(A + E)⊗e pseudo-Jahn–Teller model with a state-dependent frequency: bounds on ⟨N⟩

A level |s⟩ (σz = −1) and two degenerate levels |i⟩ (σz = +1) are mixed by two degenerate vibrations aᵢ. Their number of quanta, N = Σaᵢ†aᵢ, has no cut-off, and in units of one quantum
H = N + 2.5σz + 0.1σzN + 0.2Σᵢ(|s⟩⟨i| + |i⟩⟨s|)(aᵢ + aᵢ†).
Enclose ⟨N⟩ in the lowest of the states that H connects to |s⟩ with no quanta.

Bounds are rounded outwards (lower ones down, upper ones up), and pivots are rounded down. Widths come from the printed numbers.

Rotations and reflections leave one state for each N: (Σaᵢ†²)ʲ on the starting state for N = 2j, and Σaᵢ†|i⟩⟨s| on that for N = 2j+1. Raising an |s⟩ state gives Σaᵢaᵢ† = N + 2 as the squared norm, and lowering it gives N. In this chain d(n) = ⟨n|H|n⟩ and β(n) = ⟨n−1|H|n⟩², counting sites from 0.
d(2j) = 2j − 2.5 − 0.1(2j) = 1.8j − 2.5, β(2j) = 0.04(2j).
d(2j+1) = (2j+1) + 2.5 + 0.1(2j+1) = 2.2j + 3.6, β(2j+1) = 0.04(2j+2).
Thus d = −2.5, 3.6, −0.7, 5.8, 1.1, 8, 2.9, 10.2, … and β = 0, 0.08, 0.08, 0.16, 0.16, 0.24, 0.24, 0.32, ….

The lowest state is a trial state for H + εN, whose lowest level therefore obeys E(ε) ≤ E(0) + ε⟨N⟩. So E(0) is needed from above, and E(±ε) from below. The state ψ = (20, −1) has Σψ² = 401 and Σdψ² = −1000 + 3.6 = −996.4, and the links subtract 2(20√0.08) ≥ 11.313, so ⟨H⟩ ≤ (−996.4 − 11.313)/401 ≤ −2.513. Its own value of N, (1)/401 ≈ 0.00249, is no bound.

For ε = 0.05, d(2j) = 1.9j − 2.5 and d(2j+1) = 2.3j + 3.65. For any weight q > 0, a link can lower the energy by at most qψ(n)² + (β/q)ψ(n−1)², by a completed square. So H ≥ diag R, with R(n) = d(n) − q(n) − β(n+1)/q(n+1) and q(0) = 0. The weights q(2j) = 0.64(2j) and q(2j+1) = 0.64(2j+2) give
R(2j) = 1.9j − 2.5 − 0.64(2j) − 0.0625 = 0.62j − 2.5625,
R(2j+1) = 2.3j + 3.65 − 0.64(2j+2) − 0.0625 = 1.02j + 2.3075.
Beyond site 3, R(n) ≥ R(4) = −1.3225 ≥ x = −2.5132, so there the pivots of H − x, eliminated inwards by p(n) = d(n) − x − β(n+1)/p(n+1), are at least q(n). From q(4) = 2.56, rounding down:
p(3): 8.4632 − 0.16/2.56 → 8.4007
p(2): 1.9132 − 0.16/8.4007 → 1.8941
p(1): 6.1632 − 0.08/1.8941 → 6.1209
p(0): 0.0132 − 0.08/6.1209 → 0.0001
All are positive, so E(0.05) ≥ −2.5132.

For ε = −0.05, d(2j) = 1.7j − 2.5 and d(2j+1) = 2.1j + 3.55. The same q gives R(2j) = 0.42j − 2.5625 and R(2j+1) = 0.82j + 2.2075. Beyond site 3, R(n) ≥ R(4) = −1.7225 ≥ x = −2.5134, and from q(4) = 2.56:
p(3): 8.1634 − 0.16/2.56 → 8.1009
p(2): 1.7134 − 0.16/8.1009 → 1.6936
p(1): 6.0634 − 0.08/1.6936 → 6.0161
p(0): 0.0134 − 0.08/6.0161 → 0.0001
So E(−0.05) ≥ −2.5134.

Hence ⟨N⟩ ≥ (−2.5132 + 2.513)/0.05 = −0.004 (which is trivial) and ⟨N⟩ ≤ (−2.513 + 2.5134)/0.05 = 0.008. With more digits in the energies, and ⟨N⟩ ≈ 0.00228 as the scale:
last site kept | ε | lower | upper | width/⟨N⟩
1 | ±0.1 | 0.0007 | 0.0036 | 1.3
1 | ±0.01 | −0.012 | 0.016 | 12
1 | ±0.001 | −0.14 | 0.14 | 123
3 | ±0.1 | 0.00222 | 0.00233 | 0.048
3 | ±0.01 | 0.002269 | 0.002282 | 0.0057
3 | ±0.001 | 0.002267 | 0.002285 | 0.0079
5 | ±0.1 | 0.00222 | 0.00233 | 0.048
5 | ±0.01 | 0.002270 | 0.002281 | 0.0048
5 | ±0.001 | 0.0022750 | 0.0022762 | 5.3e-4

The curvature −E″(0) ≈ 0.0010 adds about 0.0010|ε| to the width at small ε, while errors in the energies are divided by |ε|. From the row with last site 5 and ε = ±0.001, 0.0022750 ≤ ⟨N⟩ ≤ 0.0022762.